Temple's bound with a proved gap for an acyclic C₇H₉ radical in the Hubbard model

The molecule is C₇H₉, with the SMILES [CH2]C(=C)C(=C)C=C. Its seven carbons, numbered in that order, have one π orbital each, and the six bonds are 1–2–3, 4–5, 6–7, 2–4 and 4–6. The Hamiltonian is H = −t Σ hᵢⱼ + U Σ nᵢ↑nᵢ↓, where hᵢⱼ = Σσ (c†ᵢσ cⱼσ + h.c.) hops along a bond. Here t = 1 and U = 1, so energies are in units of t.

With seven π electrons and total spin 1/2, this finite lattice model has 784 multiplets, with energies E₀ ≤ E₁ ≤ …. We bound E₀ from both sides, using only products of the Hamiltonian with vectors.

Bounds are rounded outwards: lower ones (including Temple's ρ) down, and upper ones (the mean energies) up. Differences and percentages come from the printed numbers.

Temple's inequality says that a state with mean energy m and variance σ² gives E₀ ≥ m − σ²/(ρ − m), provided that m < ρ ≤ E₁. It follows from ⟨(H − E₀)(H − ρ)⟩ ≥ 0. A Ritz value for E₁ is an upper bound, so it can't serve as ρ. But the repulsion is positive, so no level Eⱼ falls as U grows, and at U = 0 all are known. The Hückel levels are ±2.0529, ±1.2086, ±0.5700 and 0. Listing their occupations from the lowest up, the free doublets begin:

level | occupations | energy
E₀ | 2221 | −7.6630
E₁–E₂ | 22201, 2212 | −7.0930
E₃–E₄ | 22111 | −6.5230
E₅–E₆ | 222001, 2122 | −6.4544
E₇–E₈ | 22102, 22021 | −5.9530
E₉–E₁₂ | 221101, 21211 | −5.8844
E₁₃–E₁₄ | 2220001, 1222 | −5.6101
E₁₅ | 22012 | −5.3830

The free E₁ gives ρ = −7.094, but at U = 1 the best trial state has m = −6.1970542, which is above it. So start from E₁₅ ≥ −5.384 and raise U in steps, with the start and the steps planned from the numerical low spectrum up to the final U. Eⱼ ≥ x means that at most j levels lie below x, so finding i of them in a window under x leaves at most j − i below the window, there and at all larger U. Residuals verify each value to 10⁻⁴ (0.02 s in all, without the planning).

U | known | eigenvalues found below that | conclusion
0.1 | E₁₅ ≥ −5.384 | −5.4204, −5.4341 | E₁₃ ≥ −5.435
0.2 | E₁₃ ≥ −5.435 | −5.5092, −5.5402, −5.5535, −5.5787, −5.5878, −5.5992 | E₇ ≥ −5.600
0.45 | E₇ ≥ −5.600 | −5.6055, −5.6988, −5.7334 | E₄ ≥ −5.734
0.55 | E₄ ≥ −5.734 | −5.7745 | E₃ ≥ −5.775
0.7 | E₃ ≥ −5.775 | −5.8188, −5.9166 | E₁ ≥ −5.917

So ρ = −5.917 is valid at U = 1, whereas such a chain from E₇ or E₁₃ is estimated to end near −6.32 or −6.07. The trial states are Lanczos vectors grown from the free ground doublet, which has Σ⟨nᵢ↑nᵢ↓⟩ = 2×0.1875 + 5×0.2500 = 1.6250, and so m ≈ −7.6630 + 1×1.6250. The tridiagonal matrix begins with −6.04, −1.43, −0.01, 1.78, 2.52 on its diagonal and 0.79, 2.04, 2.73, 3.45 beside it. Lehmann's bound is Temple's for the vector of the same Krylov space that makes it highest. Widths are shares of the 0.160 that m gains in all.

Lanczos steps | m ≥ E₀ | σ² | ρ − m | Temple | width | Lehmann | width
0 | −6.037 | 0.625 | 0.120 | −11.3 | 3289% | −11.3 | 3289%
1 | −6.169 | 0.112 | 0.252 | −6.62 | 282% | −6.56 | 244%
2 | −6.1908 | 0.0291 | 0.2738 | −6.30 | 68% | −6.272 | 51%
3 | −6.195 | 0.00795 | 0.278 | −6.224 | 18% | −6.217 | 14%
4 | −6.1964 | 0.00225 | 0.2794 | −6.2045 | 5.1% | −6.2022 | 3.6%
6 | −6.19692 | 0.000397 | 0.27992 | −6.1984 | 0.93% | −6.19774 | 0.51%
8 | −6.19703 | 0.000071 | 0.28003 | −6.19729 | 0.16% | −6.19718 | 0.094%
10 | −6.1970542 | 0.0000095 | 0.2800542 | −6.197089 | 0.022% | −6.197075 | 0.013%

Taking E₀ ≈ −6.1970542, after two steps the upper bound is off by 0.0063 and Temple's by 0.10. The inequality allows the admixed states to sit at ρ, 0.280 above E₀, while their typical excitation energy σ²/(m − E₀) is 0.0291/0.0063 ≈ 4.6. The numerical E₁ ≈ −5.472 in place of ρ would narrow Temple's last bracket by a factor of 2.59. Temple's last bound is −6.197089, and Lehmann's best gives −6.197075 ≤ E₀ ≤ −6.1970542. This doublet is nondegenerate, with the next at least 0.2800542 higher.